The ground-state spin of Mn₉ as a 9-site fragment of the simple cubic lattice

Sites 1, 2, 4, 5, 6, 7 are Mn²⁺ (s = 5/2); sites 3, 8, 9 are Mn³⁺ (s = 2). H = Σ J Sᵢ·Sⱼ over 10 bonds (model values, cm⁻¹):
J = −8 on 8–9
J = −4 on 2–3, 5–8, 6–9, 7–8
J = 2 on 1–2, 2–5, 4–5, 4–7, 5–6
Without diagonalizing, which total spin from 0 to 21 has the least energy E(S)? M is the total Sᶻ.

Bounds are rounded outwards (lower ones down, upper ones up) unless marked “about”. Differences and the percentage come from the printed bounds.

Lieb–Mattis fails on the loop 5–6–9–8–5, with its 1 antiferromagnetic bond. A best collinear state turns 2, 3, 4 down and frustrates 5–6, for an energy −174.5 + 2×12.5 = −149.5 and |M| = 7.

S(A) sums the spins on the sites A, and a ⊗ b → c gives the sizes of two spins and of their sum. In a coupled state Sᵢ acts as gᵢS(A) (projection theorem), with g = 1 at first. Joining A to B adds the energy K times the product S(A)·S(B), where K = Σ J gᵢgⱼ over the bonds between them:
  Align S(1,7,8,9) to 9: g = 2/9 for s = 2 and 5/18 for s = 5/2, inner bonds −4×5 − 8×4 = −52.
  Align S(2,3,4) to 7: g = 2/7 for s = 2 and 5/14 for s = 5/2, inner bonds −4×5 = −20.
  S(2,3,4) with S₅, 7 ⊗ 5/2 → 9/2: product (24.75 − 56 − 8.75)/2 = −20, K = 2×2×(5/14) = 10/7, energy −200/7; g scales by (56 − 20)/24.75 = 16/11 and −5/11.
  S(1,7,8,9) with S(2,3,4,5), 9 ⊗ 9/2 → 9/2: product (24.75 − 90 − 24.75)/2 = −45, K = 2×2×(5/18)×(40/77) − 4×(−5/11)×(2/9) = 680/693, energy −3400/77; g scales by (90 − 45)/24.75 = 20/11 and −9/11.
  S(1…5,7,8,9) with S₆, 9/2 ⊗ 5/2 → 7: product (56 − 24.75 − 8.75)/2 = 11.25, K = 2×(45/121) − 4×(40/99) = −950/1089, energy −2375/242.
So min E ≤ −52 − 20 − 200/7 − 3400/77 − 2375/242 < −154.54, with S = 7. A matrix-product state certifies E(6) ≤ −159.85. Any sector with a lower bound above that is out.

Split H − 6M into solvable pieces, whose minima add up to a lower bound. M′ is a piece's own M:
  2 S₁·S₂ − 6M′ is least at 5/2 ⊗ 5/2 → 2: 2×(−5.75) − 6×2 = −23.5
  −4 S₂·S₃ is least at 5/2 ⊗ 2 → 9/2: 4×(−5) = −20
  2 S₄·S₇ − 6M′ is least at 5/2 ⊗ 5/2 → 2: 2×(−5.75) − 6×2 = −23.5
  2 S₅·S₆ − 6M′ is least at 5/2 ⊗ 5/2 → 2: 2×(−5.75) − 6×2 = −23.5
  −4 S₅·S₈ is least at 5/2 ⊗ 2 → 9/2: 4×(−5) = −20
  −4 S₆·S₉ is least at 5/2 ⊗ 2 → 9/2: 4×(−5) = −20
  −4 S₇·S₈ is least at 5/2 ⊗ 2 → 9/2: 4×(−5) = −20
  −8 S₈·S₉ − 6M′ is least at 2 ⊗ 2 → 4: 8×(−4) − 6×4 = −56
  2 S₅·S(2,4) is least at 5/2 ⊗ 5 → 5/2: 2×(−15) = −30
The pieces' fields total 6 on 1, 2, 4…9; 0 on 3. The field missing on single spins costs at most 6×2 = 12. The sum is −23.5 − 20 − 23.5 − 23.5 − 20 − 20 − 20 − 56 − 30 − 12 = −248.5, so at M = S, E(S) ≥ −248.5 + 6S. That reaches −159.85 at S ≈ 14.78, and excludes S ≥ 15.

A moment bound minimizes ⟨H⟩ requiring only ⟨O†O⟩ ≥ 0 for spin polynomials O of a given degree (at degree 3, scalars and vectors on connected sites), and that S² acts as S(S+1) in the moments used. Optimality adds two facts about a sector's lowest state: ⟨[H, Sᵢ·Sⱼ×Sₖ]⟩ = 0, and ⟨[O, [H, O]]⟩ ≥ 0 for O = Σ c Sᵢ·Sⱼ. Certified bounds on E(S) (costs are for S = 6), with a dash where one wasn't run:
S | multiplets | degree 1 (36 moments, <0.1 s) ≥ | degree 2 (702, 0.4 s) ≥ | + optimality (702, 0.5 s) ≥ | + degree 3 (2041, 3 s) ≥ | trial ≤
0 | 9225 | −192.80 | −143.64 | – | – | –
1 | 26,655 | −201.11 | −148.69 | – | – | –
2 | 41,200 | −206.26 | −152.88 | – | – | –
3 | 51,485 | −210.55 | −156.08 | – | – | –
4 | 56,835 | −214.06 | −158.48 | – | – | –
5 | 57,325 | −216.78 | −160.07 | −159.83 | −159.15 | −159.03
6 | 53,675 | −218.62 | −160.78 | −160.55 | −159.97 | −159.85
7 | 47,040 | −219.46 | −160.58 | −160.33 | −159.76 | −159.61
8 | 38,751 | −219.29 | −159.52 | – | – | –
9 | 30,063 | −218.28 | −157.72 | – | – | –
10 | 21,966 | −216.55 | −155.16 | – | – | –
11 | 15,095 | −214.10 | −151.72 | – | – | –
12 | 9730 | −210.88 | −147.27 | – | – | –
13 | 5859 | −206.83 | −141.76 | – | – | –
14 | 3276 | −201.91 | −135.15 | – | – | –
The spins not listed are already excluded.

Degree 1 removes none; degree 2 removes S = 0 to 4 and 8 to 14; optimality removes S = 5; degree 3 removes S = 7. E(6) is enclosed to 0.12 cm⁻¹ (0.075% of 159.85). So the ground state has S = 6, and not the collinear 7. The lowest level of another spin lies between −159.76 + 159.85 = 0.09 and −159.61 + 159.97 = 0.36 cm⁻¹ higher. In H − hM, no higher spin crosses before h = 0.09 cm⁻¹, about 0.096 T at g = 2 (0.9337 cm⁻¹ per tesla).

Uncertified mean ⟨Sᶻᵢ⟩ at M = S = 6 in the last relaxation (trial state in brackets): 0.96 (1.00) on {1}, −1.04 (−1.07) on {2}, −0.92 (−0.95) on {3}, −1.37 (−1.38) on {4}, 0.99 (1.02) on {5}, 2.02 (2.03) on {6}, 1.78 (1.79) on {7}, 1.63 (1.64) on {8}, 1.93 (1.94) on {9}. Over all sites they add up to M, apart from rounding.